XY triangular-lattice fragment of six spins with a mode that reaches two spins

With Pauli matrices X, Y, Z, and no cut-off on the quanta, whose energy is the unit,
H = h + a†a + gV(a + a†), g = 1,
h = −0.5(X₁X₂ + Y₁Y₂ + X₂X₃ + Y₂Y₃ + X₂X₆ + Y₂Y₆ + X₃X₄ + Y₃Y₄ + X₃X₅ + Y₃Y₅ + X₃X₆ + Y₃Y₆ + X₄X₅ + Y₄Y₅),
V = Z₅ + Z₆.
Enclose the lowest energy E.

Bounds are rounded outwards (lower ones down, upper ones up). Gaps come from the printed numbers.

h has the lowest level −4.456. With |A|² = A†A, dropping |a + gV|² leaves h − V² ≥ −6.958, where
V² = 2 + 2Z₅Z₆.
The bound ignores the commutators
C = [h, V] = i(X₂Y₆ − Y₂X₆ + X₃Y₅ − Y₃X₅ + X₃Y₆ − Y₃X₆ + X₄Y₅ − Y₄X₅),
D = [V, C] = 2(X₂X₆ + Y₂Y₆ + X₃X₅ + Y₃Y₅ + X₃X₆ + Y₃Y₆ + X₄X₅ + Y₄Y₅),
C†C = 8 + 2(X₂X₃ + Y₂Y₃ − Z₂Z₆ + X₃X₄ + Y₃Y₄ − Z₃Z₅ − Z₃Z₆ − Z₄Z₅ + X₅X₆ + Y₅Y₆) + 2(X₂X₃Y₅Y₆ − X₂Y₃X₅Y₆ − Y₂X₃Y₅X₆ + Y₂Y₃X₅X₆ + X₂X₄Y₅Y₆ − X₂Y₄X₅Y₆ − Y₂X₄Y₅X₆ + Y₂Y₄X₅X₆ + X₃X₄Y₅Y₆ − X₃Y₄X₅Y₆ − Y₃X₄Y₅X₆ + Y₃Y₄X₅X₆).

Eigenstates have ⟨[H, Va]⟩ = ⟨(C − V)a − gV²⟩ = 0. Adding cg times this and its adjoint turns the square into |a + g(1 − c)V − gcC|², and leaves h − g²[(1 + c²)V² − c(1 − c)D + c²C†C]. Its lowest level, a lower bound on E for any c, is at least −6.799 at c = 0.03, −6.735 at 0.05, −6.686 at 0.1, −6.798 at 0.15 and −7.081 at 0.2 (near the best of eleven values tried, 20 ms in all). For c = 0.1 the operator is
h − 1.01V² + 0.09D − 0.01C†C = −2.1 − 0.5(X₁X₂ + Y₁Y₂) − 0.52(X₂X₃ + Y₂Y₃ + X₃X₄ + Y₃Y₄) − 0.32(X₂X₆ + Y₂Y₆ + X₃X₅ + Y₃Y₅ + X₃X₆ + Y₃Y₆ + X₄X₅ + Y₄Y₅) + 0.02(Z₂Z₆ + Z₃Z₅ + Z₃Z₆ + Z₄Z₅ − X₅X₆ − Y₅Y₆) − 2.02Z₅Z₆ − 0.02(X₂X₃Y₅Y₆ − X₂Y₃X₅Y₆ − Y₂X₃Y₅X₆ + Y₂Y₃X₅X₆ + X₂X₄Y₅Y₆ − X₂Y₄X₅Y₆ − Y₂X₄Y₅X₆ + Y₂Y₄X₅X₆ + X₃X₄Y₅Y₆ − X₃Y₄X₅Y₆ − Y₃X₄Y₅X₆ + Y₃Y₄X₅X₆).

The adiabatic bound works with the coordinate q = (a + a†)/2 instead. The zero-point energy of an oscillator of frequency κ gives a†a ≥ (1 − κ²)q² − (1 − κ)/2, and what is left can be minimized at each q. The lowest level of h + 2qV is concave in q, so it lies above its chords, and its slope is at most 4 in size. At q = 0, ±0.4, …, ±2.4 it is at least −4.456, −4.92, −6.176, −7.591, −9.078, −10.602, −12.149. With κ = 0.05 the worst piece is −2.982 − 3.81q + 0.9975q² − 0.475, at q ≈ 1.910, so E ≥ −7.096. A finer and wider grid gives −7.093 at κ = 0.05, and a coherent state at q = 1.9 gives E ≤ −6.608.

Ritz gives −4.921 with 1 quantum, −5.425 with 2, −6.141 with 4, −6.585 with 8 and −6.6276412 with 16. From below, E ≥ x if every 64×64 pivot Fₙ = h + n − x − (n + 1)g²VFₙ₊₁⁻¹V is positive, where a completed square shows Fₙ ≥ n/2 for large n. With that and Ritz at 32 quanta, E is in [−6.6276466, −6.6276465] (0.2 s). Relative to the shift from h's level (≈ 2.17) the gaps are 15% (square), 2.7% (commutator) and 21% (adiabatic).

uncertified means | h | V² | D | C†C
lowest level at c = 0 | −3.84 | 3.12 | 8.72 | 9.21
at c = 0.1 | −3.05 | 3.78 | 3.49 | 13.24
Ritz state, with ⟨a†a⟩ ≈ 3.6 | −2.97 | 3.81 | 3.13 | 13.73

As g varies, with the lower bounds on the left:
g | square | commutator (c) | adiabatic (κ) | E | coherent state
0.25 | −4.570 | −4.511 (0.2) | −4.506 (0.9) | [−4.487, −4.486] | −4.455
0.5 | −4.947 | −4.699 (0.2) | −4.710 (0.5) | [−4.600, −4.599] | −4.455
0.75 | −5.695 | −5.227 (0.15) | −5.559 (0.15) | [−5.139, −5.138] | −5.092
1 | −6.958 | −6.686 (0.1) | −7.093 (0.05) | [−6.628, −6.627] | −6.608
1.5 | −11.591 | −11.444 (0.05) | −11.910 (0.05) | [−11.417, −11.416] | −11.411
2 | −18.441 | −18.355 (0.03) | −18.838 (0) | [−18.339, −18.338] | −18.337